Certified correlations of the spin-½ Heisenberg double sawtooth chain

Each cell n ∈ ℤ has spins aₙ, bₙ and cₙ of length ½ (ħ = 1), and

H = Σₙ [aₙ·bₙ + aₙ·cₙ + bₙ·aₙ₊₁ + cₙ·aₙ₊₁ + 1.5 aₙ·aₙ₊₁].

Bound the mean of O = aₙ·aₙ₊₁, averaged over n, in every ground state, and then other correlations.

Bounds, including those on probabilities, are rounded outwards (lower ones down, upper ones up). Widths and probabilities come from the printed bounds.

The spectrum of O runs from −0.75 to 0.25. A matrix-product state of bond dimension χ = 48 has energy at most U = −1.2434 per cell. A ground state of H is a trial state for H + tΣₙO, so if that operator's energy is at least L(t), then t⟨O⟩ ≥ L(t) − U.

For t = 0.5, that operator is the sum of the translates of

K = a₁·b₁ + a₁·c₁ + b₁·a₂ + c₁·a₂ + 2 a₁·a₂.

For total spin 0, with a₁ + b₁ of length 0 or 1, the matrix is [[−3/2, 0], [0, −3/2]]. The sectors of K begin at −1.5 for total spin 0, −1.5 for 1 and 1.5 for 2. So ⟨O⟩ ≥ (−1.5 + 1.2434)/0.5 ≥ −0.514.

For t = −1, take

K = 0.18 a₁·b₁ + 0.82 a₂·b₂ + 0.18 a₁·c₁ + 0.82 a₂·c₂ + b₁·a₂ + c₁·a₂ + 0.5 a₁·a₂.

The sectors of K begin at −1.055 for total spin 0, −1.3954 for 1, −1.385 for 2 and 1.125 for 3. So ⟨O⟩ ≤ (−1.396 + 1.2434)/(−1) ≤ 0.153.

Averaged over translations, any state's density matrix on the consecutive sites a₁, b₁, c₁, a₂, b₂, c₂, a₃, b₃, c₃, a₄, b₄ (written a₁…b₄) has equal marginals on its first and last eight spins. Minimizing the energy over all such matrices, at round values of t picked with hindsight from the optimization below, gives:

t | L(t) | ⟨O⟩
−0.5 | −1.294 | ≤ 0.102
−0.2 | −1.2607 | ≤ 0.087
−0.1 | −1.2525 | ≤ 0.091
0.1 | −1.2418 | ≥ 0.016
0.2 | −1.2400 | ≥ 0.017
0.5 | −1.257 | ≥ −0.028

With t optimized for each side, and shown rounded, the interval closes as follows. Each row rests on separate certificates, which are not printed. At infinite t, H drops out, which leaves a bound on O alone, such as an end of its spectrum. Widths are fractions of the operator's spectral range.

best cluster tried of each length, by L(0) | L(0) | best t (lower, upper) | ⟨O⟩ | width | time
a₁…a₂ | −1.62501 | 0.50, −∞ | −0.514 to 0.25 | 76% | 0.05 s
a₁…b₂ | −1.544 | 0.50, −∞ | −0.514 to 0.25 | 76% | 0.06 s
a₁…c₂ | −1.360 | 0.50, −0.90 | −0.514 to 0.150 | 66% | 0.08 s
a₁…a₃ | −1.25001 | 0.164, −0.27 | −0.046 to 0.109 | 16% | 0.1 s
a₁…b₃ | −1.25001 | 0.17, −0.24 | −0.042 to 0.098 | 14% | 0.2 s
a₁…c₃ | −1.2498 | 0.169, −0.24 | −0.030 to 0.096 | 13% | 0.3 s
a₁…a₄ | −1.2471 | 0.166, −0.20 | 0.008 to 0.089 | 8.1% | 0.8 s
a₁…b₄ | −1.2461 | 0.145, −0.17 | 0.019 to 0.087 | 6.8% | 5 s

Without any U, a₁…b₄ allows −0.501 to 0.25; with U = −0.708 (χ = 1), −0.501 to 0.25; with U = −1.139 (χ = 2), −0.225 to 0.208; with U = −1.228 (χ = 4), −0.044 to 0.132.

The same method bounds other means. The last two columns, from the density matrix that gives L(0) and from the trial state, are uncertified.

operator | spectral range | proved on a₁…b₄ | width | at L(0) | trial state
aₙ·bₙ | 1 | −0.386 to −0.275 | 11% | −0.331 | −0.335
aₙ·aₙ₊₁ | 1 | 0.019 to 0.087 | 6.8% | 0.054 | 0.064
bₙ·cₙ | 1 | 0.2443 to 0.25 | 0.57% | 0.2499 | 0.2500
cₙ·bₙ₊₁ | 1 | 0.124 to 0.178 | 5.4% | 0.153 | 0.158
aₙ·bₙ₊₁ | 1 | −0.067 to 0.004 | 7.1% | −0.031 | −0.041
cₙ·bₙ₊₂ | 1 | 0.018 to 0.123 | 11% | 0.081 | 0.099
aₙ·aₙ₊₂ | 1 | −0.029 to 0.048 | 7.7% | 0.009 | 0.023
aₙ·bₙ₊₂ | 1 | −0.101 to 0.018 | 12% | −0.044 | −0.060
cₙ·bₙ₊₃ | 1 | −0.079 to 0.186 | 27% | 0.124 | 0.120

These averages over n have consequences. The spins aₙ and bₙ are entangled for at least some n, as −0.275 < −0.25, the limit for separable states, and form a singlet with mean probability 52.5 to 63.6%. The term 1.5 aₙ·aₙ₊₁ has a positive mean energy, at least 0.028. The signs of ⟨aₙ·bₙ₊₁⟩, ⟨aₙ·aₙ₊₂⟩, ⟨aₙ·bₙ₊₂⟩ and ⟨cₙ·bₙ₊₃⟩ stay open.